Two strictly correlated electrons in a double dot

In the continuous plane, the density ρ is a sum of normalized Gaussians ∝ exp(−a|r − R|²) with centres R on the z axis: weight 1 with a = 1 at z = 0 and weight 1 with a = 0.5 at z = 2. At distance d the two electrons repel with 1/d. V is the least mean repulsion of any plan, a joint distribution of their positions with density ρ.

Bounds on V are rounded outwards (lower ones down, upper ones up). Percentages come from the printed numbers.

Let s be the distance from the z axis. Each electron has ⟨z⟩ = 1, a variance of 1.75 in z, and ⟨s²⟩ = 0.750. The mean d² is at most 4(1.75 + 0.750), which would need a fixed centre of mass. As 1/d is falling and convex in d², V ≥ 0.316, which misses by 12% of V (in percentages, the best upper bound below stands for V). Independent electrons would repel by 0.828 (uncertified).

Putting them on opposite sides of the axis keeps ρ and maximizes d² = (z − z′)² + (s + s′)², which leaves a transport problem in the half-plane of (z, s). On a mesh, a plan that pairs cells gives an upper bound. A bilinear Kantorovich potential with u(r) + u(r′) ≤ 1/d everywhere gives V ≥ ∫ρu. Both allow for the curvature of 1/d, at most 2/d³, inside the cells, and for the density beyond the mesh.
cells | V ≥ | V ≤ | gap/V | time
18×6 | 0.318 | 0.367 | 14% | 0.2 s
30×10 | 0.3514 | 0.3614 | 2.8% | 0.5 s
48×16 | 0.35715 | 0.36002 | 0.80% | 3 s
72×24 | 0.35846 | 0.35957 | 0.31% | 23 s
108×36 | 0.35891 | 0.35938 | 0.13% | 230 s

Moving the dots, with their shapes fixed (72×24 cells):
centres | V ≥ | V ≤
0, 0.5 | 0.4613 | 0.4634
0, 1 | 0.4351 | 0.4369
0, 3 | 0.2849 | 0.2856

The rest is uncertified, from the finest mesh. For an electron at a given z, the table has the density per unit length, the mean number to its left, its partner's mean position and distance, u on and off the axis, and half the Hartree potential on the axis, which an independent partner would give. Only the potentials' slopes are comparable.
z | per length | number to the left | partner's z | distance | u, s = 0 | u, s = 0.7 | ½v_H
−1 | 0.21 | 0.08 | 1.4 | 2.6 | 0.132 | 0.110 | 0.75
−0.5 | 0.46 | 0.25 | 1.9 | 2.7 | 0.203 | 0.177 | 1.01
0 | 0.62 | 0.52 | 2.3 | 2.8 | 0.265 | 0.234 | 1.18
0.5 | 0.57 | 0.83 | 2.4 | 2.9 | 0.316 | 0.276 | 1.17
1 | 0.45 | 1.08 | −0.5 | 2.7 | 0.338 | 0.280 | 1.07
1.5 | 0.41 | 1.29 | −0.4 | 2.6 | 0.267 | 0.230 | 0.98
2 | 0.41 | 1.50 | −0.2 | 2.7 | 0.195 | 0.170 | 0.90
2.5 | 0.35 | 1.69 | −0.01 | 2.9 | 0.128 | 0.111 | 0.80
3 | 0.24 | 1.84 | 0.2 | 3.0 | 0.069 | 0.056 | 0.67
3.5 | 0.13 | 1.93 | 0.5 | 3.3 | 0.015 | 0.006 | 0.53

The plan has a correlation coefficient of −0.56 along the axis and −0.68 across it. Its mean d² is 7.98, against the limit of 10.0, and d has mean 2.81 and spread 0.29. With 1.08 electrons below z = 1, both lie on one side of it with probability 0.08; the least possible is 0.08, and independence gives 0.50.